The hyperfine ground state of a colour centre with 16 nuclei

A spin 1, S₁, has H = Σ A S₁·I (model values, MHz) with 1 × ¹⁵N (I = 1/2, A = 50), 3 × ¹³C (I = 1/2, A = 30), 3 × ¹³C (I = 1/2, A = 6), 3 × ¹³C (I = 1/2, A = 2), 3 × ¹³C (I = 1/2, A = −15) and 3 × ¹³C (I = 1/2, A = −20). Bound the lowest energy E₀.

Bounds are rounded outwards (lower ones down, upper ones up), term by term in the sums for δ. Errors come from the printed bounds.

E₀ is at least the sum of the minima of H's parts, and for spins a ≤ b a dot product lies between −a(b+1) and ab. Nucleus by nucleus, E₀ ≥ −50×(1/2)×(1 + 1) − 3×30×(1/2)×(1 + 1) − 3×6×(1/2)×(1 + 1) − 3×2×(1/2)×(1 + 1) − 3×15×1×(1/2) − 3×20×1×(1/2) = −216.5.

Call the groups' total spins S₂ to S₇. A star of bonds has no sign problem, so by Perron–Frobenius the ground state has each at its largest size, K = 1/2 for S₂, 3×1/2 = 3/2 for S₃, 3×1/2 = 3/2 for S₄, 3×1/2 = 3/2 for S₅, 3×1/2 = 3/2 for S₆ and 3×1/2 = 3/2 for S₇. Lieb–Mattis gives its total spin, S = |1/2 + 3/2 + 3/2 + 3/2 − 3/2 − 3/2 − 1| = 1. The collinear state gives E₀ ≤ −1×(50×1/2 + 30×3/2 + 6×3/2 + 2×3/2 + 15×3/2 + 20×3/2) = −134.5, and group by group E₀ ≥ −50×(1/2)×(1 + 1) − 30×1×(3/2 + 1) − 6×1×(3/2 + 1) − 2×1×(3/2 + 1) − 15×1×(3/2) − 20×1×(3/2) = −197.5.

Slice the couplings into nested layers, each with one coupling to a sum of spins S(…):
  20 S₁·S₂ ≥ −20×(1/2)×(1 + 1) = −20
  24 S₁·S(2,3) ≥ −24×1×(2 + 1) = −72
  4 S₁·S(2,3,4) ≥ −4×1×(7/2 + 1) = −18
  2 S₁·S(2,3,4,5) ≥ −2×1×(5 + 1) = −12
  −15 S₁·S₆ ≥ −15×1×(3/2) = −22.5
  −20 S₁·S₇ ≥ −20×1×(3/2) = −30
So E₀ ≥ −174.5.

The negative couplings give at least −52.5, and the positive ones can be treated better. Split S₁ into 2 spins 1/2, and minimize each alone. For spin 1/2 and A > 0 the ground state has every group up and the central spin down, mixed with single flip-flops. Its energy is −ΣAK/2 − δ, where the secular equation reads δ = Σ A²K/(2ΣAK + 2δ − A). Here 2ΣAK = 164 and A²K = 50²×1/2 = 1250, 30²×3/2 = 1350, 6²×3/2 = 54, 2²×3/2 = 6. The right side falls with δ, so upper and lower bounds alternate, starting from half the largest A:
  δ ≤ 25 gives δ ≥ 1250/164 + 1350/184 + 54/208 + 6/212 ≥ 7.62 + 7.33 + 0.25 + 0.02 = 15.22
  δ ≥ 15.22 gives δ ≤ 1250/144.44 + 1350/164.44 + 54/188.44 + 6/192.44 ≤ 8.66 + 8.21 + 0.29 + 0.04 = 17.2
  δ ≤ 17.2 gives δ ≥ 1250/148.4 + 1350/168.4 + 54/192.4 + 6/196.4 ≥ 8.423 + 8.016 + 0.28 + 0.03 = 16.749
  δ ≥ 16.749 gives δ ≤ 1250/147.498 + 1350/167.498 + 54/191.498 + 6/195.498 ≤ 8.475 + 8.06 + 0.282 + 0.031 = 16.848
So E₀ ≥ −52.5 − 2×(164/4 + 16.848) = −168.196.

From above, couple spins of sizes a and b to c (a ⊗ b → c), step by step. In a coupled state Sᵢ acts as gᵢS(X) (projection theorem), with g = 1 at first. Joining X to Y adds the energy G times the product S(X)·S(Y), where G = Σ A gᵢgⱼ over the bonds between them:
  Align S(1,6,7) to 4: g = 1/4 for spin 1 and 3/8 for spin 3/2, inner bonds −15×1.5 − 20×1.5 = −52.5.
  Align S(2,3) to 2: g = 1/4 for spin 1/2 and 3/4 for spin 3/2.
  Align S(4,5) to 3: g = 1/2.
  S(1,6,7) with S(2,3), 4 ⊗ 2 → 2: product (6 − 20 − 6)/2 = −10, G = 50×(1/4)×(1/4) + 30×(1/4)×(3/4) = 8.75, energy −87.5; g scales by (20 − 10)/6 = 5/3 and −2/3.
  S(1,2,3,6,7) with S(4,5), 2 ⊗ 3 → 1: product (2 − 6 − 12)/2 = −8, G = 6×(5/12)×(1/2) + 2×(5/12)×(1/2) = 5/3, energy −40/3.
So E₀ ≤ −52.5 − 87.5 − 40/3 = −460/3, with S = 1.

Diagonalizing 836 states certifies −160.43 ≤ E₀ ≤ −160.42 MHz. Measured from the upper end, and relative to the 25.92 that it gains below the collinear state, the errors are 216% for nuclei, 143% for groups, 54% for layers, 30% for δ and 27% for the coupled state. At total Sᶻ = 1, ⟨Sᶻ⟩ ≈ −0.359 for S₁, 0.177 for S₂, 0.580 for S₃, 0.765 for S₄, 1.144 for S₅, −0.662 for S₆ and −0.647 for S₇, which add up to it apart from rounding.